Anharmonic zero-point energy of HAsF⁻

In dimensionless normal coordinates q ∈ ℝ³, without rotational and Coriolis terms, model HAsF⁻ by H = Σωᵢ(pᵢ² + qᵢ²)/2 + V₃ + V₄ + 0.6Σqᵢ⁶, with pᵢ = −i∂ᵢ. In cm⁻¹, ω₁ = 2001 (As–H stretch), ω₂ = 757 (bend) and ω₃ = 499 (As–F stretch), and

V₃ = −222q₁³ + 139q₁q₂² − 47q₁q₂q₃ − 23(q₂³ + q₂²q₃) − 30q₃³,
V₄ = 30q₁⁴ − 81q₁²q₂² − 1.1q₁²q₃² + 6.4q₂⁴ + 2.5(q₂²q₃² + q₃⁴).

These are the leading terms, rounded, of a fit to B3LYP/def2-TZVPPD gradients, and the sextic wall is added by hand. Bound the lowest eigenvalue E. All claims are about this model, not about experiment.

Bounds, including any figure marked "at least", are rounded outwards (lower ones down, upper ones up), and the threshold for t is rounded up. Widths and percentages come from the printed numbers.

The wall is needed. Without it, the potential along q = t(1, 1, 0) is 1379t² − 106t³ − 44.6t⁴, negative beyond t = 4.50, so a wave packet moved out there has arbitrarily low energy.

The harmonic ground state has energy 1628.5, plus ¾(30 + 6.4 + 2.5) + ¼(−81 − 1.1 + 2.5) = 9.275 from V₄ and 3.375 from the wall. So E ≤ 1641.15. At second order, V₃'s mean slopes lower this by 263.5²/4002 + 34.5²/1514 + 56.5²/998 = 21.33, and its three-quantum states by 8.31 (6.16 from q₁³). The result, 1611.51, is no bound.

For polynomials Wᵢ(q), ‖(∂ᵢ + Wᵢ)ψ‖² ≥ 0 says that pᵢ² ≥ ∂ᵢWᵢ − Wᵢ². So E ≥ L if the potential plus Σωᵢ(∂ᵢWᵢ − Wᵢ²)/2 − L is a sum of squares. A semidefinite program finds W and a Gram matrix of size 20, which are then made exact and checked. The slack is the distance from L to the best upper bound, 1612.91, relative to the 28.2 by which the harmonic state lies above that.

terms in Wᵢ | coefficients | L | slack | time
linear | 12 | 1060.0 | 1960% | 100 ms
linear, and qᵢ², qᵢ³ | 18 | 1488.9 | 440% | 100 ms
any quadratic (without qᵢ³) | 30 | 1319.6 | 1040% | 100 ms
cubic in qᵢ and one other mode | 48 | 1596.3 | 59% | 100 ms
any cubic | 60 | 1609.2 | 13% | 200 ms

Ritz's method gives E ≤ 1620.43 with up to 2 quanta (10 states), 1613.01 with up to 4 quanta (35 states), 1612.92 with up to 6 quanta (84 states) and 1612.91 with up to 14 quanta (680 states).

The last certificate's largest terms are

W₁ ≈ 0.994q₁ − 0.109q₁² − 0.093 + 0.033q₂² − 0.02q₁q₂²
W₂ ≈ 0.991q₂ + 0.093q₁q₂ − 0.051q₁²q₂ − 0.033 − 0.029q₂²
W₃ ≈ 1.005q₃ − 0.075 − 0.058q₃² − 0.019q₁q₂ − 0.013q₂²

To first order, −222q₁³ calls for 3·(−222)/6003 = −0.11 as the coefficient of q₁² in W₁; the optimum has −0.11. The dual program is a relaxation: it minimizes the energy over moments of q that obey just these inequalities. The next table gives the fall in L when one Wᵢ alone is kept linear, and uncertified moments for linear W / cubic W / the best Ritz state.

mode | loss | ⟨q⟩ | ⟨q²⟩ | ⟨q⁴⟩
1 (2001) | 290 | 0.071 / 0.134 / 0.130 | 0.821 / 0.542 / 0.535 | 18.18 / 0.79 / 0.89
2 (757) | 19 | 0.061 / 0.048 / 0.048 | 0.897 / 0.513 / 0.510 | 18.70 / 0.80 / 0.78
3 (499) | 18 | 0.089 / 0.111 / 0.108 | 0.632 / 0.514 / 0.509 | 3.14 / 0.79 / 0.78

Of the first row's slack, the second row (one-mode terms) removes 78%, and the fourth (those and pairs of modes) 97%. For this model of HAsF⁻, 1609.2 ≤ E ≤ 1612.91, a width of 0.23% of E. The harmonic value 1628.5 is too high by at least 15, and the second-order one is not excluded. With the wall raised from 0.6, the same methods give [1614.4, 1620.4] (width 6.0) at 1.8 and [1629, 1643] (width 14) at 6.

Gaps and ratios use the printed bounds unless stated. Intermediate decimals and uncertified values are each rounded from full precision. The final lower bound is the row 'any cubic', and needs its whole certificate, not just the terms printed.